Bounds on the magnetization curve of the mixed-spin (1, 1/2) Heisenberg antiferromagnet on a bond-depleted triangular lattice, J = (1/2, 3/4, 1, 1/3)

Spins 1 (A sites) and 1/2 (B and C sites) sit on an infinite triangular lattice with 1/3 of its bonds removed. Its 2D cell has eight sites (A1 to A4, B1, B2, C1, C2), and A2(−1,0) is A2 shifted by (−1,0) cells. Each cell's 16 bonds form four symmetry classes:
class 1, J₁ = 1/2: A1–A2, A1–A2(−1,0), A3–A4, A3–A4(−1,0) (making chains)
class 2, J₂ = 3/4: A1–B2, A2–B1, A3–B2(0,−1), A4–B1 (making three-site paths)
class 3, J₃ = 1: A1–C1, A2–C2(0,1), A3–C1, A4–C2 (making three-site paths)
class 4, J₄ = 1/3: A1–B1(−1,0), A2–B2, A3–B1, A4–B2(1,−1) (making three-site paths)
H = Σ J Sᵢ·Sⱼ − h Σ Sᶻᵢ counts each bond once, with ħ = 1. Bound the ground-state energy per site e at every h ≥ 0, and the field h* at which all spins become polarized.

Decimal bounds and ranges are rounded outwards (lower ends down, upper ends up). Gaps and the trial energy's size come from the rounded bounds.

Let c₁, c₂, c₃, c₄ be the mean of ⟨S·S⟩ over each class, and m that of ⟨Sᶻ⟩, which by site letter is m = (1/2)m(A) + (1/4)m(B) + (1/4)m(C). Then e = (1/4)c₁ + (3/8)c₂ + (1/2)c₃ + (1/6)c₄ − hm. A piece with total spin T has Tᶻ ≤ T, so any rising line under its levels, plotted against T, is an operator inequality in Tᶻ. Averaged over the piece's symmetry copies, it holds for these means in any state. S₁, S₂, … are a piece's spins as listed, and a sum of spins shares its letter with its quantum number.

The bond A1–A2 has levels −2, −1, 1 at T = 0, 1, 2, so c₁ ≥ max[−2, 2m(A) − 2, 4m(A) − 3].
The bond B2–A1 has levels −1, 1/2 at T = 1/2, 3/2, so c₂ ≥ max[−1, (3/2)m(A) + (3/2)m(B) − 7/4].
The bond C1–A1 likewise gives c₃ ≥ max[−1, (3/2)m(A) + (3/2)m(C) − 7/4].
The bond B1(−1,0)–A1 likewise gives c₄ ≥ max[−1, (3/2)m(A) + (3/2)m(B) − 7/4].
(a) On the triangle {B2, A1, A2}, T = S₁+S₂+S₃ gives S₁·S₂ + S₁·S₃ + S₂·S₃ = (1/2)T(T+1) − 19/8. Its lowest level for each T is −2, −1/2, 2 at T = 1/2, 3/2, 5/2, and Tᶻ averages to 2m(A) + m(B). So
  c₁ + c₂ + c₄ ≥ max[−2, 3m(A) + (3/2)m(B) − 11/4, 5m(A) + (5/2)m(B) − 17/4].
(b) On the two-arm star {A1, B2, C1}, K = S₂+S₃ and T = S₁+K give S₁·K = (1/2)T(T+1) − (1/2)K(K+1) − 1. Its lowest level for each T is −2, −1, 1 at T = 0, 1, 2, and Tᶻ averages to m(A) + m(B) + m(C). So
  c₂ + c₃ ≥ max[−2, m(A) + m(B) + m(C) − 2, 2m(A) + 2m(B) + 2m(C) − 3].
(c) On the two-arm star {C1, A1, A3}, K = S₂+S₃ and T = S₁+K give S₁·K = (1/2)T(T+1) − (1/2)K(K+1) − 3/8. Its lowest level for each T is −1, −3/2, 1 at T = 1/2, 3/2, 5/2, and Tᶻ averages to 2m(A) + m(C). So
  2c₃ ≥ max[−3/2, 5m(A) + (5/2)m(C) − 21/4].

Minimizing e under these, with c₁ ≤ 1, c₂ ≤ 1/2, c₃ ≤ 1/2, c₄ ≤ 1/2, |m(A)| ≤ 1, |m(B)| ≤ 1/2 and |m(C)| ≤ 1/2, gives a broken line:
h | optimal c₁, c₂, c₃, c₄ | optimal m(A), m(B), m(C) | e ≥
0 to 2/3 | −3/2, −1, −3/4, 1/2 | 1/4, 0, 0 | −25/24 − (1/8)h
2/3 to 1 | −13/12, −1, −3/4, 1/12 | 11/24, −5/12, 5/24 | −145/144 − (17/96)h
1 to 11/6 | −5/3, −5/12, −3/4, 1/12 | 1/6, 1/6, 1/2 | −269/288 − (1/4)h
11/6 to 8/3 | −5/3, −1/4, −3/4, 1/6 | 1/6, 1/3, 1/2 | −247/288 − (7/24)h
8/3 to 41/12 | −1, 1/12, −3/4, 5/12 | 1/2, 1/2, 1/6 | −151/288 − (5/12)h
41/12 to 97/24 | −1, 1/4, −1/4, 1/4 | 1/2, 1/2, 1/2 | −23/96 − (1/2)h
above 97/24 | 1, 1/2, 1/2, 1/2 | 1, 1/2, 1/2 | 37/48 − (3/4)h
As e is concave in h, and its slope is at least −3/4, only the corners need proof, each by a positive combination of the inequalities. For example:
  h = 0: e = (1/8)c₂ + (1/12)(−c₄) + (1/4)(c₁ + c₂ + c₄) + (1/2)c₃ ≥ −1/8 − 1/24 − 1/2 − 3/8 = −25/24
  h = 11/6: e = (5/24)(−m(C)) + (1/12)(c₁ − 2m(A)) + (1/72)(2c₃ − 3m(A) − 3m(C)) + (1/12)(2c₁ + 2c₂ + 2c₄ − 6m(A) − 3m(B)) + (5/24)(c₂ + c₃ − m(A) − m(B) − m(C)) + (19/72)c₃ ≥ −5/48 − 1/6 − 7/144 − 11/24 − 5/12 − 19/96 = −401/288
  h = 97/24: e = (17/96)(−m(B)) + (5/32)(−m(C)) + (1/12)(c₁ − 4m(A)) + (7/48)(2c₃ − 3m(A) − 3m(C)) + (1/12)(2c₁ + 2c₂ + 2c₄ − 10m(A) − 5m(B)) + (5/24)(c₂ + c₃ − 2m(A) − 2m(B) − 2m(C)) ≥ −17/192 − 5/64 − 1/4 − 49/96 − 17/24 − 5/8 = −217/96

Trial states give upper bounds. In the cone state the spins have azimuth 0° at A1, 180° at A2, 0° at A3, 180° at A4, 0° at B1, 180° at B2, 180° at C1, 0° at C2 in every cell, and one polar angle θ. So e ≤ −(29/48) sin²θ + (37/48) cos²θ − (3/4)h cos θ, which is least at cos θ = (3/11)h, up to 1.
State 1 has A1, A3, B1 and C2 down and the rest up: c₁ = −1, c₂ = −1/2, c₃ = −1/2, c₄ = 1/2 and m = 0, so e ≤ −29/48.
State 2 has all spins up: c₁ = 1, c₂ = 1/2, c₃ = 1/2, c₄ = 1/2 and m = 3/4, so e ≤ 37/48 − (3/4)h.

The pieces are added one at a time below. Gaps are relative to 0.604, the size of the trial energy at h = 0. The last column is what the inequalities allow once e is at most the trial energy, before that is rounded.
h | e ≥ from bonds | with (a) | with (b) | with (c) | e ≤ | gap | m over its saturated value
0 | −1.542 | −1.167 | −1.167 | −1.042 | −0.604 (state 1) | 73% | ≤ 0.52
1 | −1.792 | −1.417 | −1.250 | −1.185 | −0.706 (cone) | 79% | ≤ 0.69
2 | −2.042 | −1.667 | −1.500 | −1.441 | −1.013 (cone) | 71% | ≤ 0.82
3 | −2.292 | −1.917 | −1.792 | −1.775 | −1.524 (cone) | 42% | 0.22 to 0.95
4 | −2.542 | −2.323 | −2.240 | −2.240 | −2.229 (state 2) | 1.8% | 0.64 to 1.00

Above h = 97/24 the lower bound equals the polarized state's energy, so h* ≤ 97/24. The cone is lower than that state up to h = 11/3. Small tilts εu, with u = −6, 6, −6, 6, −3, 3, 7, −7 on A1, A2, A3, A4, B1, B2, C1, C2, do better. As Σ(uᵢ − uⱼ)² is 576, 324, 676 and 36 by class, they change a cell's energy by ε²/2 times hΣSᵢuᵢ² − ΣJSᵢSⱼ(uᵢ − uⱼ)² = 202h − 1507/2, which is negative for h < 1507/404. So 3.730 ≤ h* ≤ 4.042.